How low can the lattice energy of rigid-ion Zr₂N₂O be, over all crystal structures?

Ions are modelled as classical hard spheres with central point charges: Zr⁴⁺ of radius 0.75 Å, N³⁻ of radius 1.45 Å and O²⁻ of radius 1.4 Å. Two ions that don't overlap have the energy Z_i Z_j/r, with r in Å, so the unit is e²/(4πε₀ Å), about 14.4 eV. The radii only define a model, which needn't reproduce a real compound. Bound E₀, the infimum of the Ewald energy per formula unit over all periodic arrangements with the composition Zr₂N₂O, at any density and with any cell.

Bounds are rounded outwards (lower ones down, upper ones up). Gaps come from the printed bounds.

Onsager spreads each charge over its ion's surface. By Newton's theorem no pair energy changes, and the total with the self-energies Z²/(2R) is a nonnegative field energy. So E₀ ≥ −(32/0.75 + 18/1.45 + 4/1.4)/2 ≈ −(42.6667 + 12.4138 + 2.8571)/2 ≥ −28.97. Shells of like sign may overlap, since that only lowers their repulsion. So the cations' shells can grow by δ if the anions' shrink by δ. The best δ solves 32/(0.75 + δ)² = 18/(1.45 − δ)² + 4/(1.4 − δ)², and δ = 0.45 gives E₀ ≥ −(32/1.2 + 18/1 + 4/0.95)/2 ≈ −(26.6667 + 18 + 4.2105)/2 ≥ −24.44.

The contact distances are Zr–Zr 1.5, Zr–N 2.2, Zr–O 2.15, N–N 2.9, N–O 2.85, O–O 2.8, and the radius ratios are 0.52 and 0.54. Each structure type (or its antitype) below has its free parameters tuned within a range and is shrunk until ions touch. Only the nearest shells are listed.
type | N around Zr | O around Zr | touching, to 0.5% | volume (Å³) | E, at most
La₂O₂S (c/a = 1.49) | 4 at 2.20, 1 at 3.42 | 3 at 2.68, 6 at 4.61–4.63 | Zr–N, N–N, N–O | 69.5 | −19.80
The first is P-3m1 with a = 3.777 and c/a = 1.489, Zr at (1/3, 2/3, 0.278), N at (1/3, 2/3, 0.67), O at (0, 0, 0).
The La₂O₂S type lies 4.64 above the better smearing bound. No shells overlap in it, so all of that is field energy.

More generally, replace each pair energy by a smooth h_ij(r) that is no larger beyond contact. If the matrix of Fourier transforms ĥ_ij(k) is positive semidefinite, the sum of h over all pairs and self-pairs is a sum of squares over k, so E₀ ≥ −[2h_ZrZr(0) + 2h_NN(0) + h_OO(0)]/2. A semidefinite program takes h_ij as a Gaussian-smoothed pair energy plus a polynomial in r² times a Gaussian, and interval arithmetic verifies it. Its dual is the relaxed optimum, a set of neighbour shells (uncertified, and counted only above 0.02 neighbours) that no crystal need have. Gaps are relative to the best lattice energy found.
method | N touching Zr | O touching Zr | h_ZrZr(0), h_NN(0), h_OO(0) | lower bound | gap | seconds (per Gaussian width)
ionic radii | – | – | 21.333, 6.207, 2.857 | −28.97 | 46% | –
shifted radii | – | – | 13.333, 9.000, 4.211 | −24.44 | 23% | –
degree 3 | 6.27 | 2.22 | 11.072, 8.899, 4.216 | −22.08 | 12% | 0.7
degree 7 | 5.45 | 1.87 | 10.312, 8.980, 4.205 | −21.40 | 8.1% | 1.3
degree 15 | 5.36 | 1.84 | 10.342, 8.910, 4.171 | −21.34 | 7.8% | 2.1
degree 23 | 5.36 | 1.84 | 10.336, 8.914, 4.173 | −21.34 | 7.8% | 4.9
So −21.34 ≤ E₀ ≤ −19.80.

nearest shells | relaxed optimum | La₂O₂S type
Zr around Zr | 13 at 3.34, 0.4 at 4.30 | 3 at 3.31, 9 at 3.78–3.81
N around Zr | 5.36 at 2.20, 6.71 at 3.75 | 4 at 2.20, 1 at 3.42
O around Zr | 1.84 at 2.15, 2.38 at 3.69 | 3 at 2.68, 6 at 4.61–4.63
N around N | 8.73 at 2.90, 10.4 at 4.38 | 3 at 2.90, 6 at 3.78
O around N | 4.05 at 2.85, 3.65 at 4.32 | 3 at 2.86, 3 at 4.35
O around O | 2.39 at 4.27, 9.79 at 5.19 | 6 at 3.78, 2 at 5.62
Without the hard cores between like charges, the bound falls to −21.82, and the optimum has N–N pairs at 2.64 and N–O pairs at 2.57.